Which operators carry a lower bound: 6 electrons in 5 orbitals of [F···CH₃···OOH]⁻ with C 1.37 Å from F and 3.60 Å from O6

The reacting complex [F···CH₃···OOH]⁻, with C 1.37 Å from F and 3.60 Å from O6, in a straight line. Bond lengths in Å: C–H3 1.08. We keep 6 electrons in 5 atom-centred combinations of RHF/6-31G orbitals, and freeze the other 30. They are 1 = sp(C→F), 2 = sp(F→C), 3 = sp(C→H3), 4 = s(H3), 5 = p(F).

Let a_p and b_p remove an up and a down electron from orbital p, and E_pq = a_p†a_q + b_p†b_q. Then H = Σ h_pq E_pq + ½ Σ (pq|rs) (E_pq E_rs − δ_qr E_ps) is defined by these rounded integrals, with h_pq = h_qp and (pq|rs) = (qp|rs) = (rs|pq). Any others are set to zero. That can drop small repulsion integrals, apart from their mean field, which we add to h. With that and the rounding, this H is only a model of the active space. Energies are in millihartree.
h11 = −2646, h22 = −3969, h33 = −2478, h44 = −1851, h55 = −3397, h12 = −506, h13 = −208, h14 = −56, h15 = −9, h23 = −19, h24 = −22, h25 = −9, h34 = −410, h35 = −42, h45 = 2
(11|11) = 717, (11|22) = 527, (11|33) = 636, (11|44) = 374, (11|55) = 426, (22|22) = 1153, (22|33) = 398, (22|44) = 274, (22|55) = 879, (33|33) = 803, (33|44) = 495, (33|55) = 339, (44|44) = 823, (44|55) = 249, (55|55) = 899
(12|12) = 16, (13|13) = 66, (14|14) = 5, (15|15) = 7, (23|23) = 2, (25|25) = 83, (34|34) = 14
(11|12) = 32, (11|13) = 28, (11|14) = 12, (11|23) = 3, (11|34) = −16, (22|12) = 10, (22|13) = 38, (22|14) = 12, (22|23) = −22, (22|34) = −9, (22|45) = 2, (33|12) = 6, (33|13) = 22, (33|15) = 4, (33|23) = 8, (33|25) = 4, (33|34) = 5, (33|35) = −7, (44|13) = 16, (44|14) = −23, (44|15) = 5, (44|23) = 4, (44|25) = 5, (44|34) = 29, (44|35) = −3, (55|12) = −3, (55|13) = 29, (55|14) = 11, (55|23) = −18, (55|34) = −6, (55|35) = −3, (55|45) = 3
(12|13) = 8, (12|35) = 2, (13|14) = −3, (13|15) = 4, (13|23) = −3, (13|25) = 7, (13|34) = 4, (14|34) = −2, (15|25) = 6

E₀ is the lowest energy of this finite-basis H for 6 electrons with total spin 0. ⟨H⟩ is linear in the moments γ_pq = ⟨E_pq⟩ and Γ(pq|rs) = ⟨E_pq E_rs⟩ − δ_qr γ_ps, the spin-free one- and two-electron reduced density matrices (RDMs). As H is real, we can take the state to be real, with γ_pq = γ_qp and Γ(pq|rs) = Γ(rs|pq) = Γ(qp|sr). Minimizing ⟨H⟩ over all values of the moments that meet a chosen set of necessary conditions is a semidefinite program, and gives a lower bound (the variational 2-RDM method, or bootstrap).

Our operators are the excitations E_pq, the triplet excitations M_pq = √6 b_p†a_q, the singlet pairs S_pq = b_q a_p + b_p a_q, the triplet pairs T_pq = √6 a_q a_p, the hole pairs S† and T†, and c_p = √2 a_p and c†. The square roots only clear fractions. Averaging a state over all directions of its spin leaves γ and Γ unchanged, so we always do so, for trial states too. Then γ and Γ determine the averages of our operators' products. Normal ordering gives
⟨E_pq†E_rs⟩ = δ_pr γ_qs + Γ(qp|rs)
⟨M_pq†M_rs⟩ = 3δ_pr γ_qs − Γ(qp|rs) − 2Γ(qs|rp)
⟨S_pq†S_rs⟩ = Γ(pr|qs) + Γ(ps|qr)
⟨T_pq†T_rs⟩ = Γ(pr|qs) − Γ(ps|qr)
For holes, add 2δ_pq w_rs + 2δ_rs w_pq − δ_ps w_rq − δ_rq w_ps to each Γ(pq|rs), where w = δ − γ.

The N-representability conditions that we impose are:
- Sum rules, two for the number of electrons and one for the total spin: Σ γ_pp = 6, Σ_r Γ(pq|rr) = 5γ_pq and Σ_r Γ(pr|rq) = −γ_pq.
- Box bounds: 0 ≤ γ_pp ≤ 2, 0 ≤ Γ(pp|qq) ≤ 4, and any other γ is within ±1 and Γ within ±2.
- ⟨A†A⟩ ≥ 0 for each single operator A above.
- The square O†O has ⟨O†O⟩ ≥ 0 for every real combination O of the operators in a chosen basis, so that their moment matrix ⟨A†B⟩ is positive semidefinite. It has a block for each type of operator, and the constant 1 counts as type E. Complete blocks give the P (S, T), Q (S†, T†) and G (E, M) conditions.

This H is small enough to diagonalize, so we do that first. To make a trial state, we take the main kets of the exact lowest state, and optimize and round their amplitudes. This trial state, which we don't normalize, gives an upper bound. In its kets, pq creates the singlet pair a_p†b_q† + a_q†b_p†, and pp creates a_p†b_p†.
ψ = 200|22 33 55⟩ + 200|22 34 55⟩ + 150|12 34 55⟩ + 140|12 33 55⟩ + 137|22 44 55⟩ + 107|12 44 55⟩ + 73|11 34 55⟩ + 66|11 33 55⟩ + 56|11 44 55⟩ − 16|22 33 45⟩ + 11|22 35 44⟩ − 10|24 33 55⟩ − 9|12 33 45⟩ − 7|11 22 55⟩ + 6|12 35 44⟩ − 4|11 24 55⟩ + 4|13 24 55⟩ − 4|14 33 55⟩ + 4|23 44 55⟩ − 3|11 22 34⟩ − 3|11 23 55⟩ − 3|11 33 45⟩ + 2|11 35 44⟩
Its energy is U ≈ −12088.391, and its correlation energy, counted from the determinant of its most occupied natural orbitals, is 31. The orbitals hold 0.61, 1.39, 1.13, 0.88 and 2.00 electrons, each rounded separately. By the gap we mean U minus the lower bound, and by a gain or loss a rise or fall of the lower bound. We also use E₀ to judge our progress and decide when to stop.

We start with all 111 operators in the basis. The bound is then −12089.588, and the gap is 1.197. Adding the T1 and T2 conditions as well, ⟨O†O + OO†⟩ ≥ 0 for every cubic O, would leave 0.311. The question is which of our operators the bound needs, if we let the gap grow to a limit of about 6.64. Choices are made before rounding, and ties or very near ties are broken arbitrarily. Gains, losses and computed bounds follow from the rounded gaps, so a very small gain or loss shows as zero. Moments, matrix entries, weights and other diagnostics are each rounded from unrounded values, so they can disagree in the last digits, or show as zero when small. Numbers are computed in floating point unless they are called proved. Proved bounds are rounded outwards, and the windows between them come from the printed numbers, as do percentages. By the minimizer we mean the optimal moments, taken near their analytic centre if they aren't unique.

Leaving aside the smallest blocks:
block | operators | gap without it | gap with no other block
E | 26 | 19.12 | 57.3
M | 25 | 3.71 | 51.5
S | 15 | 1.757 | 1231
S† | 15 | 2.652 | 663
T | 10 | 1.197 | 2062
T† | 10 | 1.515 | 1968

The dual solution is a certificate: it writes ⟨H⟩ as the bound plus nonnegative terms, such as weighted squares. A term's slack is its value in ψ, so the slacks add up to the gap and show where the bound, or ψ, falls short. In a tight certificate, an operator's square can therefore have a large weight only if the operator nearly annihilates ψ. A certificate's split into squares isn't unique, so squares that we quote in different places can come from different splits.

These are some of the certificate's main squares:
weight | operator | slack
343 | E44 + 0.4 E34 − 0.3 E43 − 0.92 + … | 0.24
211 | E33 + 0.47 E21 − 0.46 E34 − 0.96 + … | 0.18
160 | E21 + 0.89 E11 − 0.59 E22 − 0.36 E12 + … | 0.13
128 | S34† + 0.69 S33† + 0.54 S44† − 0.18 S45† + … | 0.06
89 | M21 + 0.6 M11 + 0.27 M33 − 0.27 M12 + … | 0.06
35 | M33 + 0.7 M43 − 0.57 M11 + 0.5 M44 + … | 0.10
25 | S11 − 0.77 S12 − 0.56 S34 + 0.5 S33 + … | 0.03
22 | M34 + 0.83 M44 + 0.34 M22 + 0.25 M12 + … | 0.03
16 | S12† + 0.74 S11† + 0.71 S33† − 0.54 S44† + … | 0.03
The operator E33 − 1.1 E34 takes an electron from the antibonding combination of sp(C→H3) and s(H3), φ3 − 1.1φ4 (where φ_p is orbital p), which holds only 0.02 electrons. So its square averages to only 0.058 in ψ, against 1.7 for E33 alone.
The operator E21 − 0.7 E22 takes an electron from the antibonding combination of sp(C→F) and sp(F→C), φ1 − 0.7φ2, which holds only 0.016 electrons. So its square averages to only 0.026 in ψ, against 1.1 for E21 alone.
The operator S34† + 0.9 S44† puts an electron into the bonding combination of sp(C→H3) and s(H3), φ3 + 0.9φ4, which already holds 1.98 electrons. So its square averages to only 0.021 in ψ, against 1.2 for S34† alone.

We first remove the whole of blocks T, c and c†, which leaves a gap of 1.197. We then try removing each operator in turn, and drop E53, E55, M13, M15, M31, M54, M55, S15, S25 and S45, which add little. That leaves a gap of 1.228. From here we remove one operator at a time. Removing an operator is like adding an infinite ε to its diagonal entry in the moment matrix. As ε grows, the bound falls at the rate Z, the operator's diagonal entry in the certificate's Gram matrix. But Z shrinks as other operators take over, at first over the range r = −Z/(dZ/dε). So Zr is a rough guide to the loss. It is usually too low, and far too low if the others can't take over fully. One extra solve gives Z and r for every operator, from the interior-point solver's Hessian on the central path at a barrier weight of gap/200. The first time, we try every removal by solving again. After that we try the four with the least Zr, five at random, and those that lost least when last tried. We take the one that loses least, and the tables show it with a random sample of the others that we tried.

Next we remove these, with the gap after each: M24 → 1.232; E15 → 1.239; M14 → 1.250; M45 → 1.263; M35 → 1.272.

With 76 operators left, the gap is 1.272. We try 17 removals, and show 6.
operator | Z | r | Zr | loss
E22 | 112 | 0.00083 | 0.093 | 0.161
E44 | 322 | 0.00086 | 0.28 | 0.280
E52 | 20 | 0.00068 | 0.014 | 0.020
M22 | 18 | 0.0011 | 0.020 | 0.021
M32 | 0.37 | 0.034 | 0.013 | 0.014
T24† | 2.0 | 0.018 | 0.036 | 0.046
We remove M32, which moves an electron from sp(F→C) to sp(C→H3) and flips its spin.

Next we remove these, with the gap after each: M42 → 1.297; M41 → 1.302; E52 → 1.322; E51 → 1.330; M52 → 1.354; M25 → 1.358; M51 → 1.365; the constant → 1.382; E35 → 1.410.

With 66 operators left, the gap is 1.410. We try 16 removals, and show 8.
operator | Z | r | Zr | loss
E13 | 27 | 0.013 | 0.35 | 0.467
M53 | 7.4 | 0.0019 | 0.014 | 0.029
S14 | 10 | 0.0031 | 0.031 | 0.100
S35 | 0.092 | 0.13 | 0.012 | 0.068
S44 | 20 | 0.0016 | 0.032 | 0.061
S23† | 14 | 0.0033 | 0.046 | 0.117
S25† | 322 | 0.0051 | 1.6 | 0.707
T35† | 7.1 | 0.0017 | 0.012 | 0.783
We remove M53, which moves an electron from sp(C→H3) to p(F) and flips its spin.
The new minimizer has Γ(12|53) = 0.064 (0.059 in ψ; coefficient 4 in ⟨H⟩, counting every term with this moment) and Γ(13|52) = −0.0281 (−0.0288 in ψ; coefficient 14 in ⟨H⟩). For A = M53, B = M21, C = M11 and D = M34,
⟨A†A⟩ = 3γ33 − 2Γ(33|55) − Γ(35|53) = 0.0108
⟨A†B⟩ = −Γ(12|53) − 2Γ(13|52) = −0.00744, ⟨B†B⟩ = 3γ11 − 2Γ(11|22) − Γ(12|21) = 0.3554
⟨A†C⟩ = −Γ(11|35) − 2Γ(13|51) = 0.0036, ⟨B†C⟩ = −3Γ(11|12) = −0.7182, ⟨C†C⟩ = 3γ11 − 3Γ(11|11) = 1.4612
⟨A†D⟩ = −3Γ(34|35) = −0.092, ⟨B†D⟩ = −Γ(12|34) − 2Γ(14|32) = 0.033, ⟨C†D⟩ = −Γ(11|34) − 2Γ(13|41) = −0.006, ⟨D†D⟩ = 3γ44 − 2Γ(33|44) − Γ(34|43) = 0.87
So O = A + 0.9B + 0.44C + 0.07D has ⟨O†O⟩ = −0.0023, against 0.0016 in ψ.

Next we remove these, with the gap after each: S22 → 1.488; M22 → 1.534; S13 → 1.587.

With 62 operators left, the gap is 1.587. We try 10 removals, and show 9.
operator | Z | r | Zr | loss
E22 | 206 | 0.014 | 2.9 | 1.59
E32 | 4.1 | 0.0058 | 0.024 | 0.036
E54 | 48 | 0.00093 | 0.045 | 0.201
M21 | 60 | 0.0047 | 0.28 | 1.037
S23 | 0.72 | 0.028 | 0.020 | 0.026
S35 | 0.11 | 0.19 | 0.021 | 0.110
S44 | 18 | 0.0016 | 0.029 | 0.025
S11† | 15 | 0.0067 | 0.10 | 0.897
T35† | 7.7 | 0.0017 | 0.013 | 0.797
We remove S44, which takes a singlet pair from s(H3). That makes E22 matter more: its loss rises from 1.59 to 3.57.
The new minimizer has Γ(14|14) = −0.011 (−0.006 in ψ; coefficient 5 in ⟨H⟩) and Γ(14|24) = 0.010 (0.005 in ψ; coefficient 0 in ⟨H⟩). For A = S11, B = S44, C = S34 and D = S12,
⟨A†A⟩ = 2Γ(11|11) = 0.2380
⟨A†B⟩ = 2Γ(14|14) = −0.0219, ⟨B†B⟩ = 2Γ(44|44) = 0.5858
⟨A†C⟩ = 2Γ(13|14) = −0.0292, ⟨B†C⟩ = 2Γ(34|44) = 0.8247, ⟨C†C⟩ = Γ(33|44) + Γ(34|43) = 1.166
⟨A†D⟩ = 2Γ(11|12) = 0.4789, ⟨B†D⟩ = 2Γ(14|24) = 0.0207, ⟨C†D⟩ = Γ(13|24) + Γ(14|23) = 0.0174, ⟨D†D⟩ = Γ(11|22) + Γ(12|21) = 0.975
So O = A + 0.9B − 0.6C − 0.5D has ⟨O†O⟩ = −0.0061, against 0.0043 in ψ.

Next we remove S23, which leaves a gap of 1.638.

With 60 operators left, the gap is 1.638. We try 9 removals, and show 6.
operator | Z | r | Zr | loss
E24 | 20 | 0.0073 | 0.15 | 0.524
E32 | 3.9 | 0.0062 | 0.024 | 0.045
S24 | 1.3 | 0.021 | 0.027 | 0.034
S55 | 0.013 | 2.2 | 0.029 | 0.039
S15† | 70 | 0.0030 | 0.21 | 1.060
S22† | 78 | 0.0079 | 0.62 | 166.5
We remove S24, which takes a singlet pair from sp(F→C) and s(H3).

With 59 operators left, the gap is 1.672. We try 10 removals, and show 6.
operator | Z | r | Zr | loss
E14 | 3.3 | 0.011 | 0.036 | 0.127
E32 | 4.0 | 0.0062 | 0.025 | 0.045
M23 | 0.049 | 0.66 | 0.032 | 0.040
S12 | 10 | 0.013 | 0.13 | 0.564
S55 | 0.014 | 2.2 | 0.031 | 0.048
S55† | 224 | 0.024 | 5.4 | 181.0
We remove M23, which moves an electron from sp(C→H3) to sp(F→C) and flips its spin.
The new minimizer has Γ(33|44) = 0.5907 (0.5883 in ψ). For A = M34, B = M44, C = M23 and D = M12,
⟨A†A⟩ = 3γ44 − 2Γ(33|44) − Γ(34|43) = 0.87511
⟨A†B⟩ = −3Γ(34|44) = −1.23735, ⟨B†B⟩ = 3γ44 − 3Γ(44|44) = 1.75257
⟨A†C⟩ = −3Γ(23|43) = −0.0198, ⟨B†C⟩ = −Γ(23|44) − 2Γ(24|43) = 0.0645, ⟨C†C⟩ = 3γ33 − 2Γ(22|33) − Γ(23|32) = 0.97
⟨A†D⟩ = −Γ(12|43) − 2Γ(13|42) = −0.0436, ⟨B†D⟩ = −Γ(12|44) − 2Γ(14|42) = −0.022, ⟨C†D⟩ = −3Γ(12|32) = −0.01, ⟨D†D⟩ = 3γ22 − 2Γ(11|22) − Γ(12|21) = 2.72
So O = A + 0.71B − 0.03C + 0.02D has ⟨O†O⟩ = −0.00041, against 0.0027 in ψ.

With 58 operators left, the gap is 1.712. We try 12 removals, and show 7.
operator | Z | r | Zr | loss
E31 | 39 | 0.0060 | 0.23 | 0.560
E32 | 5.6 | 0.0065 | 0.036 | 0.054
M33 | 32 | 0.0039 | 0.12 | 0.222
M44 | 15 | 0.0052 | 0.078 | 0.073
S14 | 0.53 | 0.17 | 0.090 | 0.149
T23† | 2.2 | 0.018 | 0.040 | 0.387
T35† | 9.4 | 0.0019 | 0.018 | 0.877
We remove E32, which moves an electron from sp(F→C) to sp(C→H3).

Next we remove these, with the gap after each: S55 → 1.829; S35 → 1.926.

With 55 operators left, the gap is 1.926. We try 13 removals, and show 7.
operator | Z | r | Zr | loss
E25 | 0.077 | 0.37 | 0.028 | 0.049
M44 | 15 | 0.0061 | 0.092 | 0.141
S55† | 232 | 0.034 | 7.9 | 203.8
T13† | 4.4 | 0.059 | 0.26 | 8.58
T14† | 4.6 | 0.032 | 0.15 | 0.286
T35† | 7.8 | 0.0019 | 0.015 | 0.888
T45† | 14 | 0.0051 | 0.071 | 0.199
We remove E25, which moves an electron from p(F) to sp(F→C).

Next we remove E14, which leaves a gap of 2.101.

With 53 operators left, the gap is 2.101. We try 12 removals, and show 5.
operator | Z | r | Zr | loss
E54 | 36 | 0.0017 | 0.061 | 0.407
S14 | 0.35 | 0.20 | 0.070 | 0.123
S12† | 75 | 0.0054 | 0.41 | 53.6
T24† | 3.8 | 0.022 | 0.084 | 0.163
T35† | 13 | 0.0026 | 0.034 | 28.1
We remove S14, which takes a singlet pair from sp(C→F) and s(H3).

With 52 operators left, the gap is 2.224. We try 12 removals, and show 5.
operator | Z | r | Zr | loss
E43 | 54 | 0.028 | 1.5 | 2.02
E54 | 34 | 0.0015 | 0.051 | 0.401
M44 | 10 | 0.0078 | 0.078 | 0.130
S24† | 31 | 0.0092 | 0.29 | 0.660
T35† | 15 | 0.0026 | 0.039 | 28.2
We remove M44, which flips the spin in s(H3). That makes M33 matter more: its loss rises from 0.447 to 0.98.
The new minimizer has Γ(14|42) = −0.384 (−0.393 in ψ; coefficient 0 in ⟨H⟩) and Γ(13|42) = −0.427 (−0.442 in ψ; coefficient 0 in ⟨H⟩). For A = M34, B = M21, C = M44 and D = M12,
⟨A†A⟩ = 3γ44 − 2Γ(33|44) − Γ(34|43) = 0.8771
⟨A†B⟩ = −Γ(12|34) − 2Γ(14|32) = 0.0415, ⟨B†B⟩ = 3γ11 − 2Γ(11|22) − Γ(12|21) = 0.3543
⟨A†C⟩ = −3Γ(34|44) = −1.2382, ⟨B†C⟩ = −Γ(12|44) − 2Γ(14|42) = −0.0293, ⟨C†C⟩ = 3γ44 − 3Γ(44|44) = 1.750
⟨A†D⟩ = −Γ(12|43) − 2Γ(13|42) = −0.0544, ⟨B†D⟩ = −3Γ(12|12) = −0.975, ⟨C†D⟩ = −Γ(12|44) − 2Γ(14|42) = −0.029, ⟨D†D⟩ = 3γ22 − 2Γ(11|22) − Γ(12|21) = 2.715
So O = A + 0.8B + 0.7C + 0.31D has ⟨O†O⟩ = −0.0075, against 0.0030 in ψ.

With 51 operators left, the gap is 2.354. We try 14 removals, and show 7.
operator | Z | r | Zr | loss
M33 | 60 | 0.014 | 0.84 | 0.98
S13† | 20 | 0.0066 | 0.13 | 8.66
S44† | 22 | 0.011 | 0.24 | 10.65
S45† | 40 | 0.0045 | 0.18 | 0.87
T24† | 4.0 | 0.023 | 0.092 | 0.170
T25† | 363 | 0.032 | 12 | 10.99
T35† | 13 | 0.0028 | 0.036 | 28.1
We remove T24†, which puts a triplet pair into sp(F→C) and s(H3).
The new minimizer has γ35 = 0.066 (0.058 in ψ; coefficient −84 in ⟨H⟩) and Γ(12|54) = −0.075 (−0.064 in ψ; coefficient 0 in ⟨H⟩). For A = T15†, B = T14†, C = T24† and D = T13†,
⟨A†A⟩ = 6 − 3γ11 − 3γ55 + Γ(11|55) − Γ(15|51) = 0.0129
⟨A†B⟩ = −3γ45 + Γ(11|45) − Γ(14|51) = 0.1673, ⟨B†B⟩ = 6 − 3γ11 − 3γ44 + Γ(11|44) − Γ(14|41) = 2.342
⟨A†C⟩ = Γ(12|54) − Γ(14|52) = −0.1133, ⟨B†C⟩ = −3γ12 + Γ(12|44) − Γ(14|42) = −1.5266, ⟨C†C⟩ = 6 − 3γ22 − 3γ44 + Γ(22|44) − Γ(24|42) = 1.024
⟨A†D⟩ = −3γ35 + Γ(11|35) − Γ(13|51) = −0.1525, ⟨B†D⟩ = −3γ34 + Γ(11|34) − Γ(13|41) = −2.033, ⟨C†D⟩ = Γ(12|34) − Γ(14|32) = 1.304, ⟨D†D⟩ = 6 − 3γ11 − 3γ33 + Γ(11|33) − Γ(13|31) = 1.823
So O = A + 0.3B + 0.3C + 0.2D has ⟨O†O⟩ = −0.0021, against 0.0016 in ψ.

Next we remove these, with the gap after each: M34 → 2.677; E45 → 3.06.

With 48 operators left, the gap is 3.06. We try 11 removals, and show 6.
operator | Z | r | Zr | loss
E44 | 192 | 0.072 | 14 | 39.2
S15† | 109 | 0.020 | 2.2 | 37.1
S44† | 19 | 0.029 | 0.55 | 18.54
T14† | 1.3 | 0.060 | 0.078 | 0.28
T23† | 3.6 | 0.027 | 0.10 | 19.83
T35† | 10 | 0.0037 | 0.037 | 28.2
We remove T14†, which puts a triplet pair into sp(C→F) and s(H3).
The new minimizer has Γ(14|35) = 0.05 (0.00 in ψ; coefficient 0 in ⟨H⟩) and γ15 = 0.012 (−0.001 in ψ; coefficient −18 in ⟨H⟩). For A = T45†, B = T13† and C = T14†,
⟨A†A⟩ = 6 − 3γ44 − 3γ55 + Γ(44|55) − Γ(45|54) = 0.00
⟨A†B⟩ = Γ(14|35) − Γ(15|34) = 0.068, ⟨B†B⟩ = 6 − 3γ11 − 3γ33 + Γ(11|33) − Γ(13|31) = 1.81
⟨A†C⟩ = 3γ15 + Γ(14|45) − Γ(15|44) = 0.03, ⟨B†C⟩ = −3γ34 + Γ(11|34) − Γ(13|41) = −2.03, ⟨C†C⟩ = 6 − 3γ11 − 3γ44 + Γ(11|44) − Γ(14|41) = 2.34
So O = A − 0.6B − 0.5C has ⟨O†O⟩ = −0.093, against 0.024 in ψ.

With 47 operators left, the gap is 3.34. We try 13 removals, and show 8.
operator | Z | r | Zr | loss
E24 | 13 | 0.015 | 0.20 | 0.56
E33 | 78 | 0.016 | 1.2 | 2.75
S14† | 17 | 0.035 | 0.60 | 13.17
S25† | 354 | 0.0040 | 1.4 | 12.01
S33† | 121 | 0.018 | 2.2 | 22.57
S35† | 75 | 0.018 | 1.4 | 69.9
T34† | 62 | 0.0062 | 0.38 | 0.52
T35† | 8.4 | 0.0032 | 0.027 | 32.1
We remove T34†, which puts a triplet pair into sp(C→H3) and s(H3). That makes S33† matter more: its loss rises from 22.57 to 77.7.
The new minimizer has γ35 = 0.076 (0.058 in ψ; coefficient −84 in ⟨H⟩). For A = T34† and B = T45†,
⟨A†A⟩ = 6 − 3γ33 − 3γ44 + Γ(33|44) − Γ(34|43) = 0
⟨A†B⟩ = 3γ35 + Γ(34|45) − Γ(35|44) = 0.029, ⟨B†B⟩ = 6 − 3γ44 − 3γ55 + Γ(44|55) − Γ(45|54) = 0.004
So O = A − 0.9B has ⟨O†O⟩ = −0.049, against 0.0019 in ψ.

With 46 operators left, the gap is 3.86. We try 13 removals, and show 5.
operator | Z | r | Zr | loss
E42 | 7.9 | 0.013 | 0.10 | 0.78
E54 | 54 | 0.015 | 0.81 | 11.05
S34 | 4.3 | 0.049 | 0.21 | 2.36
S24† | 23 | 0.024 | 0.55 | 2.61
T45† | 16 | 0.015 | 0.24 | 0.31
We remove T45†, which puts a triplet pair into s(H3) and p(F).
The new minimizer has γ14 = 0.007 (−0.009 in ψ; coefficient −112 in ⟨H⟩). For A = T45† and B = T15†,
⟨A†A⟩ = 6 − 3γ44 − 3γ55 + Γ(44|55) − Γ(45|54) = 0.001
⟨A†B⟩ = −3γ14 + Γ(14|55) − Γ(15|54) = −0.039, ⟨B†B⟩ = 6 − 3γ11 − 3γ55 + Γ(11|55) − Γ(15|51) = 0.01
So O = A + 0.8B has ⟨O†O⟩ = −0.055, against 0.0063 in ψ.

With 45 operators left, the gap is 4.17. We try 14 removals, and show 7.
operator | Z | r | Zr | loss
E24 | 8.8 | 0.0064 | 0.056 | 0.50
E41 | 25 | 0.026 | 0.65 | 4.57
M11 | 35 | 0.047 | 1.6 | 1.09
S12 | 4.5 | 0.067 | 0.30 | 1.51
S34 | 4.8 | 0.052 | 0.25 | 2.36
S33† | 142 | 0.039 | 5.5 | 80.2
T23† | 1.4 | 0.056 | 0.078 | 23.72
We remove E24, which moves an electron from s(H3) to sp(F→C).
The new minimizer has Γ(14|24) = −0.029 (0.005 in ψ; coefficient 0 in ⟨H⟩) and Γ(13|24) = 0.038 (0.006 in ψ; coefficient 0 in ⟨H⟩). For A = E24, B = E41, C = E13 and D = E42,
⟨A†A⟩ = γ44 + Γ(24|42) = 0.256
⟨A†B⟩ = Γ(14|24) = −0.029, ⟨B†B⟩ = γ11 + Γ(14|41) = 0.353
⟨A†C⟩ = Γ(13|42) = −0.440, ⟨B†C⟩ = Γ(13|14) = −0.016, ⟨C†C⟩ = γ33 + Γ(13|31) = 0.77
⟨A†D⟩ = Γ(24|24) = 0.009, ⟨B†D⟩ = γ12 + Γ(14|42) = 0.514, ⟨C†D⟩ = Γ(13|24) = 0.038, ⟨D†D⟩ = γ22 + Γ(24|42) = 0.77
So O = A + 0.9B + 0.6C − 0.6D has ⟨O†O⟩ = −0.094, against 0.022 in ψ.

With 44 operators left, the gap is 4.67. We try 14 removals, and show 8.
operator | Z | r | Zr | loss
E11 | 106 | 0.024 | 2.5 | 14.33
E42 | 21 | 0.060 | 1.3 | 1.43
M11 | 36 | 0.050 | 1.8 | 1.14
M12 | 3.6 | 0.059 | 0.21 | 0.72
M21 | 72 | 0.017 | 1.2 | 2.15
M33 | 59 | 0.13 | 7.7 | 2.40
S34 | 3.5 | 0.048 | 0.17 | 2.55
T23† | 1.7 | 0.060 | 0.10 | 27.9
We remove M12, which moves an electron from sp(F→C) to sp(C→F) and flips its spin.

With 43 operators left, the gap is 5.39. We try 13 removals, and show 6.
operator | Z | r | Zr | loss
E31 | 59 | 0.051 | 3.0 | 4.96
E42 | 19 | 0.093 | 1.8 | 3.23
M11 | 17 | 0.11 | 1.9 | 1.24
S11 | 11 | 0.055 | 0.61 | 5.54
T23† | 2.1 | 0.045 | 0.095 | 28.2
T35† | 3.8 | 0.011 | 0.042 | 35.9
We remove M11, which flips the spin in sp(C→F).

Every removal that we try now would take the gap past our limit, so we stop. A check of all the removals shows that the cheapest, of M21, would raise it to 7.52. We end with these 42 operators, for which the bound is −12095.02 and the gap is 6.63:
Complete blocks: S†
Block E: all but the constant, E14, E15, E24, E25, E32, E35, E45, E51, E52, E53 and E55
Block M: M21, M33, M43
Block S: S11, S12, S33, S34
Block T†: all but T14†, T24†, T34† and T45†

Losses don't add. Two operators that can stand in for each other lose more together than the sum, and two that need each other lose less. We try a random 40 of the 571 pairs that share an orbital or a block. These are the three that lose most relative to the sum, the two that lose least, and two more at random:
A | B | without A | without B | without both
E11 | E21 | 17.81 | 16.99 | 24.9
E12 | S12† | 5.26 | 80.3 | 186.5
E13 | E31 | 1.06 | 4.98 | 8.52
E13 | E54 | 1.06 | 11.26 | 12.32
E21 | S11† | 16.99 | 52.9 | 231.6
E22 | S24† | 33.0 | 20.27 | 104.2
E43 | E44 | 44.5 | 63.6 | 74.3

The sum-of-squares certificate for the conditions that we chose, rounded to rational numbers and verified in exact arithmetic, proves E₀ ≥ −12095.03. These are some of its main squares:
weight | operator | slack
222 | E22 − 0.96 E21 − 0.46 E11 − 0.37 E44 + … | 0.3
182 | E44 − 0.56 E43 + 0.52 E34 − 0.44 E11 + … | 0.6
157 | S22† + 0.86 S12† + 0.28 S11† + 0.11 S23† + … | 0.1
131 | S34† + 0.92 S33† + 0.35 S44† + 0.18 S45† + … | 0.3
117 | S24† + 0.5 S14† + 0.2 S23† − 0.11 S33† + … | 0.9
58 | M43 + 0.96 M33 + 0.15 M21 | 0.6
The operator E22 − 1.5 E21 takes an electron from the antibonding combination of sp(F→C) and sp(C→F), φ2 − 1.5φ1, which holds only 0.015 electrons. So its square averages to only 0.057 in ψ, against 2.3 for E22 alone.

With the trial state, we have proved −12095.03 ≤ E₀ ≤ −12088.39, a window of 6.64, or 21% of ψ's correlation energy. Our earlier diagonalization gave E₀ ≈ −12088.70, so the lower bound is off by 6.33 and the upper by 0.31.